Cutting a 10-site piece of the triangular lattice into fragments: lower bounds in the Hubbard model

The sites, with one orbital each, lie on a triangular grid:

       1
 2   3   4   5
   6       7
 8   9  10

The 14 nearest-neighbour bonds are 2–3–4–5, 8–9–10, 1–3, 1–4, 2–6, 3–6, 4–7, 5–7, 6–8, 6–9 and 7–10. The Hamiltonian is H = −t Σ hᵢⱼ + U Σ nᵢ↑nᵢ↓, where hᵢⱼ = Σσ (c†ᵢσ cⱼσ + h.c.) hops along a bond. Here t = 1 and U = 2, so energies are in units of t.

We bound E₀, the lowest energy of this finite lattice model with five electrons, using interacting pieces of at most five sites.

Bounds are rounded outwards (lower ones down, upper ones up, after a tiny safety margin that can shift even round values), unless marked “about”. Gaps and percentages come from the printed numbers.

From above, the best determinant found gives −10.775 and a Lanczos vector of spin 1/2 over 5400 determinants gives E₀ ≤ −10.976, with a hopping energy of −11.8. For a lower bound, put xᵢ = nᵢ − 1 and qᵢ = xᵢ²/2. Since Σxᵢ = −5, the on-site terms equal 2Σqᵢ − 5, and any multiple μ(Σxᵢ + 5) can be subtracted. If H is cut into pieces, E₀ is at least the sum of their lowest eigenvalues, each taken over all electron numbers N and spins S (Anderson's bound).

Start with the bonds. Each term is shared equally among those of the 14 pieces that contain it. Here μ = −3.6, which leaves a constant of 13. Like pieces share a row.

piece | how many | N, S | energy ≥
−h₁₃ + q₁ + 0.5q₃ + 1.8x₁ + 0.9x₃ | 6 | 1, 1/2 | −2.027
−h₃₄ + 0.5(q₃ + q₄) + 0.9(x₃ + x₄) | 2 | 2, 0 | −1.766
−h₄₇ + 0.5q₄ + (2/3)q₇ + 0.9x₄ + 1.2x₇ | 2 | 1, 1/2 | −1.765
−h₅₇ + q₅ + (2/3)q₇ + 1.8x₅ + 1.2x₇ | 4 | 0, 0 | −2.167

So E₀ ≥ 13 − 6×2.027 − 2×1.766 − 2×1.765 − 4×2.167 = −14.892. The pieces' ground states disagree: ⟨q₇⟩ is 0.277 in {4, 7} but 0.500 in {7, 10} (the symmetry-averaged trial state has 0.266). Moving a little of a term to the piece where it contributes the higher energy raises the sum.

The next table tunes the shares, then adds a free-electron piece that spans the whole graph (its minimum is −Σ|one-electron levels|), and then lets overlapping pieces trade terms Sᵢ·Sⱼ, xᵢxⱼ and longer hops that cancel in the sum. Each entry has its own tuned μ. A piece that lies inside a larger one is dropped.

pieces | how many | sites in each | equal | tuned | free piece | trades | gap/hopping energy | seconds
bonds | 14 | 2 | −14.725 | −14.176 | −11.956 | −11.956 | 8.3% | 0.7
stars (a site and its neighbours) | 6 | 3–5 | −12.942 | −12.206 | −11.429 | −11.219 | 2.1% | 1.9
connected triples | 21 | 3 | −14.892 | −13.714 | −11.717 | −11.401 | 3.6% | 2.3
connected sets of four | 30 | 4 | −14.277 | −13.073 | −11.678 | −11.240 | 2.2% | 8.6

For the stars, the three steps remove 37%, 40% and 11% of the equal shares' gap. Without the free piece, the tuned bonds, stars, connected triples and connected sets of four do worse than simply dropping U, which gives about −12.02.

Here is a whole certificate on the stars, with the shares from the column “free piece” rounded. Here μ = −2.5, which leaves a constant of 7.5. One piece is left with no terms. Pieces that come out identical are added into one. Copies are images under the symmetry (1↔2, 4↔6, 5↔8, 7↔9). A piece's slack is its mean in the symmetry-averaged trial state less its bound.

piece | copies | N, S | energy ≥ | slack
−0.3(h₁₃ + h₄₇) − 0.5(h₁₄ + h₄₅ + h₅₇) − 0.2h₃₄ + 2(q₁ + q₄ + q₅ + q₇) + q₃ + 1.5x₁ + 0.5x₃ + 1.2x₄ + 1.6x₅ + 1.1x₇ | 2 | 2, 0 | −2.576 | 0.157
1.2q₁₀ + 0.6x₁₀ | 1 | 0, 0 or 1, 1/2 | −0.001 | 0.008
0.8q₁₀ + 0.4x₁₀ | 1 | 0, 0 or 1, 1/2 | −0.001 | 0.006
−0.7(h₁₃ + h₂₃ + h₄₇ + h₆₉) − 0.5(h₁₄ + h₂₆ + h₄₅ + h₅₇ + h₆₈ + h₈₉) − 0.8(h₃₄ + h₃₆) − (h₇,₁₀ + h₉,₁₀) + x₁ + x₂ + 1.5(x₃ + x₁₀) + 1.3(x₄ + x₆) + 0.9(x₅ + x₈) + 1.4(x₇ + x₉) | 1 | free | −13.803 | 0.152

So E₀ ≥ 7.5 − 2×2.576 − 0.001 − 0.001 − 13.803 = −11.457. The slacks of all copies add up to 0.480, which is this certificate's gap up to rounding, and 65% of that lies in the piece on {1, 3, 4, 5, 7} and its image. The best entry in the table of all the cuts gives −11.219 ≤ E₀ ≤ −10.976.